Cutting a pentagonal antiprism into fragments: lower bounds in the extended Hubbard model

The 10 sites have one orbital each, and the 20 bonds are 1–2–…–10, 1–3, 1–9, 1–10, 2–4, 2–10, 3–5, 4–6, 5–7, 6–8, 7–9 and 8–10. The Hamiltonian is H = −t Σ hᵢⱼ + U Σ nᵢ↑nᵢ↓ + V Σ (nᵢ − 1)(nⱼ − 1), where hᵢⱼ = Σσ (c†ᵢσ cⱼσ + h.c.) hops along a bond. Here t = −1, U = 6 and V = 1.5 on the bonds, so energies are in units of |t|.

We bound E₀, the lowest energy of this finite lattice model with 11 electrons, using interacting pieces of at most five sites.

Bounds are rounded outwards (lower ones down, upper ones up). Gaps and percentages come from the printed numbers.

From above, the best determinant found gives −1.910 and a Lanczos vector of spin 1/2 over 52,920 determinants gives E₀ ≤ −3.573, with a hopping energy of −13.6. For a lower bound, put xᵢ = nᵢ − 1 and qᵢ = xᵢ²/2. Since Σxᵢ = 1, the on-site terms equal 6Σqᵢ + 3, and any multiple μ(Σxᵢ − 1) can be subtracted. If H is cut into pieces, E₀ is at least the sum of their lowest eigenvalues, each taken over all electron numbers N and spins S (Anderson's bound).

Start with the stars (a site and its neighbours). Each term is shared equally among those of the 10 pieces that contain it. Here μ = 1.2, which leaves a constant of 4.2. Like pieces share a row.

piece | how many | N, S | energy ≥
0.25(h₁₂ + h₂₃ + h₃₄ + h₄₅) + (1/3)(h₁₃ + h₂₄ + h₃₅) + 1.2(q₁ + q₂ + q₃ + q₄ + q₅) − 0.24(x₁ + x₂ + x₃ + x₄ + x₅) + 0.375(x₁x₂ + x₂x₃ + x₃x₄ + x₄x₅) + 0.5(x₁x₃ + x₂x₄ + x₃x₅) | 10 | 6, 0 | −1.104

So E₀ ≥ 4.2 − 10×1.104 = −6.840. The pieces' ground states disagree: ⟨h₁₃⟩ is −0.81 in {1, 2, 3, 4, 5} but −0.39 in {1, 2, 3, 4, 10} (the symmetry-averaged trial state has −0.90), and ⟨q₁⟩ is 0.147 in {1, 2, 3, 4, 5} but 0.252 in {1, 2, 3, 9, 10} (the trial state has 0.146). Moving a little of a term to the piece where it contributes the higher energy raises the sum.

The next table tunes the shares, then adds a free-electron piece that spans the whole graph (its minimum is −Σ|one-electron levels|), and then lets overlapping pieces trade terms Sᵢ·Sⱼ, xᵢxⱼ and longer hops that cancel in the sum. Each entry has its own tuned μ.

pieces | how many | sites in each | equal | tuned | free piece | trades | gap/hopping energy | seconds
bonds | 20 | 2 | −30.01 | −30.01 | −9.95 | −9.95 | 47% | 0.2
stars | 10 | 5 | −6.83 | −6.04 | −6.02 | −5.85 | 17% | 0.6
connected triples | 40 | 3 | −18.21 | −12.80 | −8.88 | −8.73 | 38% | 0.4
triangles | 10 | 3 | −15.51 | −14.56 | −9.15 | −9.15 | 41% | 0.1
connected sets of four | 80 | 4 | −16.20 | −8.35 | −7.71 | −7.41 | 28% | 2.2
fused triangles (joined in pairs where they share a bond) | 10 | 4 | −10.08 | −9.47 | −7.93 | −7.84 | 31% | 0.2

For the stars, the three steps remove 24%, 1% and 5% of the equal shares' gap.

Here is a whole certificate on the stars, with the shares from the column “trades” rounded. Here μ = 0.94, which leaves a constant of 3.94. Copies are images under the symmetries of H. A piece's slack is its mean in the symmetry-averaged trial state less its bound.

piece | copies | N, S | energy ≥ | slack
0.17(h₁₂ + h₄₅) + 0.32(h₁₃ + h₃₅) + 0.07(h₁₄ + h₂₅) + 0.05h₁₅ + 0.3(h₂₃ + h₃₄) + 0.22h₂₄ + 0.53(q₁ + q₅) + 0.78(q₂ + q₄) + 3.38q₃ − 0.11(x₁ + x₂ + x₄ + x₅) − 0.5x₃ + 0.11(x₁x₂ + x₄x₅) + 0.65(x₁x₃ + x₃x₅) + 0.64(x₂x₃ + x₃x₄) + 0.2x₂x₄ + 0.01(S₁·S₃ + S₃·S₅) − 0.02S₂·S₄ | 10 | 6, 1 | −0.769 | 0.190
0.06(h₁₂ + h₁,₁₀ + h₂₃ + h₃₄ + h₄₅ + h₅₆ + h₆₇ + h₇₈ + h₈₉ + h₉,₁₀) + 0.14(h₁₃ + h₁₉ + h₂₄ + h₂,₁₀ + h₃₅ + h₄₆ + h₅₇ + h₆₈ + h₇₉ + h₈,₁₀) − 0.14(h₁₄ + h₁₈ + h₂₅ + h₂₉ + h₃₆ + h₃,₁₀ + h₄₇ + h₅₈ + h₆₉ + h₇,₁₀) − 0.05(h₁₅ + h₁₇ + h₂₆ + h₂₈ + h₃₇ + h₃₉ + h₄₈ + h₄,₁₀ + h₅₉ + h₆,₁₀) | 1 | free | −2.149 | 0.422

So E₀ ≥ 3.94 − 10×0.769 − 2.149 = −5.899. The slacks of all copies add up to 2.322, which is this certificate's gap up to rounding, and 82% of that lies in the piece on {1, 2, 3, 4, 5} and its images. The best entry in the table of all the cuts gives −5.85 ≤ E₀ ≤ −3.573.